Closed walks for free fermions on an infinite decorated chain of five sites per cell

Each site has one fermion mode, and the number of particles is free. H is the sum of h over all shifts of the site numbers by multiples of 5. Enclose the ground-state energy per cell, e₀, for
  (a) h = (−c₁†c₅ − c₂†c₅ − c₃†c₅ − 2c₃†c₆ − 2c₃†c₇ − c₄†c₅ − 2c₅†c₉ + h.c.)
  (b) h = (−c₁†c₅ − c₂†c₅ − 3c₃†c₅ − 2c₃†c₆ − 2c₃†c₇ − 3c₄†c₅ − c₅†c₉ + h.c.) + c₁†c₁ + c₂†c₂ + c₃†c₃ − c₄†c₄ + c₅†c₅
  (c) h = (−c₁†c₅ − c₂†c₅ − c₃†c₅ + c₃†c₆ + c₃†c₇ − c₄†c₅ − c₅†c₉ + h.c.) + c₁†c₁ + c₂†c₂ − c₃†c₃ − c₄†c₄ + c₅†c₅

Bounds, including intermediate ones, are rounded outwards (lower ones down, upper ones up). Percentages come from the rounded numbers as printed.

(a) Let T be the one-particle matrix, with traces per cell. Filling its negative levels gives e₀ = (tr T − S)/2, with S = tr |T|. S is bounded through the traces of powers of T, which are sums over closed walks. Here tr T = 0. Applied to each site's unit vector, T, T² and T³ give the nonzero amplitudes (with × marking repeats)
  site 1 (and 2, in another order): {−2, −1}, {1 ×2, 2 ×2, 5 ×2}, {−22, −16, −4, −2 ×7}
  site 3: {−2 ×2, −1}, {1 ×3, 2, 4, 9}, {−22 ×2, −16, −8, −4 ×3, −2 ×2}
  site 4: {−2, −1}, {1 ×3, 2 ×5, 5}, {−18, −12, −8, −4 ×4, −2 ×3}
  site 5: {−2, −1 ×4}, {2 ×4, 4, 8}, {−18, −16 ×3, −12, −4 ×3, −2 ×7}
Their squared norms add up to tr T² = 2·5 + 9 + 5 + 8 = 32, tr T⁴ = 2·60 + 104 + 48 + 96 = 368 and tr T⁶ = 2·784 + 1344 + 608 + 1312 = 4832. By Hölder's inequality, √((tr T²)³/tr T⁴) ≤ S ≤ √(n tr T²) for n sites. That is √(32³/368) ≤ S ≤ √(5·32), or 9.4362 ≤ S ≤ 12.6492.

By the rows' sums of absolute values, every level has a size x between 0 and 6. Sum over the levels a polynomial that is nonnegative there, and whose only odd power is x:
  (2x − 5)²(6 − x)(x + 11) = −4x⁴ + 339x² − 1445x + 1650, so S ≤ (−4·368 + 339·32 + 1650·5)/1445 ≤ 12.1980
  (x² − 5x + 5)²(x² + 10x + 30) = x⁶ − 35x⁴ + 575x² − 1250x + 750, so S ≤ (4832 − 35·368 + 575·32 + 750·5)/1250 = 11.2816
Finally, e₀ = −S/2.

Hence −5.6408 ≤ e₀ ≤ −4.7181, a gap of 20% of the upper bound's depth below the spectrum's mean (at 0). A grid of wavevectors gives −5.263 (uncertified).

(b) Here tr T = 3. Applied to each site's unit vector, T, T² and T³ give the nonzero amplitudes
  site 1 (and 2): {−2, −1, 1}, {−4, −2, 1, 3 ×2, 5, 6 ×2}, {−44, −32, −18, −6 ×4, −3 ×2, 1, 9, 15 ×2, 16}
  site 3: {−3, −2 ×2, 1}, {−6, −4 ×2, 3 ×3, 4, 9, 18}, {−96, −44 ×2, −12 ×2, −9 ×2, −4, 3, 9 ×3, 52}
  site 4: {−3, −1 ×2}, {1 ×2, 3 ×5, 9, 11}, {−69, −31, −18 ×2, −11, −9 ×2, −4, −3 ×5, 1 ×2, 9}
  site 5: {−3 ×2, −1 ×3, 1}, {−6, −2 ×2, 3 ×2, 4, 6 ×2, 22}, {−96, −69, −32 ×2, −31, −9 ×4, −3 ×3, 3, 15 ×2, 44}
So tr T² = 2·6 + 18 + 11 + 22 = 63, tr T⁴ = 2·136 + 516 + 249 + 634 = 1671 and tr T⁶ = 2·4234 + 16510 + 6797 + 19732 = 51507. By Hölder's inequality, √(63³/1671) ≤ S ≤ √(5·63), or 12.2327 ≤ S ≤ 17.7483.

Now x ≤ 10:
  (x − 3)²(10 − x)(x + 16) = −x⁴ + 187x² − 1014x + 1440, so S ≤ (−1671 + 187·63 + 1440·5)/1014 = 2885/169 ≤ 17.0711
  (x² − 7x + 9)²(x² + 14x + 58) = x⁶ − 71x⁴ + 2203x² − 6174x + 4698, so S ≤ (51507 − 71·1671 + 2203·63 + 4698·5)/6174 ≤ 15.4106
  x(x − 5)²(10 − x)(2x² + 40x + 225) = −2x⁶ + 325x⁴ − 18125x² + 56250x, so S ≥ (2·51507 − 325·1671 + 18125·63)/56250 ≥ 12.4766
Finally, e₀ = (3 − S)/2.

Hence −6.2053 ≤ e₀ ≤ −4.7383, a gap of 24% of the upper bound's depth below the spectrum's mean (at 3/2). A grid of wavevectors gives −5.957.

(c) Here tr T = 1. Applied to each site's unit vector, T, T² and T³ give the nonzero amplitudes
  site 1 (and 2): {−1, 1 ×2}, {−2, −1, 1 ×3, 2, 3}, {−10, −2, −1, 1 ×7, 2, 4, 5, 6}
  site 3: {−1 ×2, 1 ×2}, {−2, 1 ×4, 4}, {−8, −4, −3, −1 ×2, 1 ×3, 2 ×3, 6 ×2}
  site 4: {−1 ×3}, {1 ×8, 3}, {−7 ×2, −3, −1 ×5, 1 ×5, 2 ×3}
  site 5: {−1 ×5, 1}, {−2 ×3, −1 ×2, 1 ×2, 6}, {−10 ×2, −8, −7 ×2, −3, −2 ×2, −1 ×5, 3 ×2, 10}
So tr T² = 2·3 + 4 + 3 + 6 = 19, tr T⁴ = 2·21 + 24 + 17 + 52 = 135 and tr T⁶ = 2·193 + 178 + 129 + 502 = 1195. By Hölder's inequality, √(19³/135) ≤ S ≤ √(5·19), or 7.1279 ≤ S ≤ 9.7468.

Now x ≤ 6:
  (x − 2)²(6 − x)(x + 10) = −x⁴ + 72x² − 256x + 240, so S ≤ (−135 + 72·19 + 240·5)/256 = 2433/256 ≤ 9.5040
  (x² − 4x + 3)²(x² + 8x + 19) = x⁶ − 23x⁴ + 235x² − 384x + 171, so S ≤ (1195 − 23·135 + 235·19 + 171·5)/384 = 1705/192 ≤ 8.8803
Finally, e₀ = (1 − S)/2.

Hence −3.9402 ≤ e₀ ≤ −3.0639, a gap of 25% of the upper bound's depth below the spectrum's mean (at 1/2). A grid of wavevectors gives −3.832.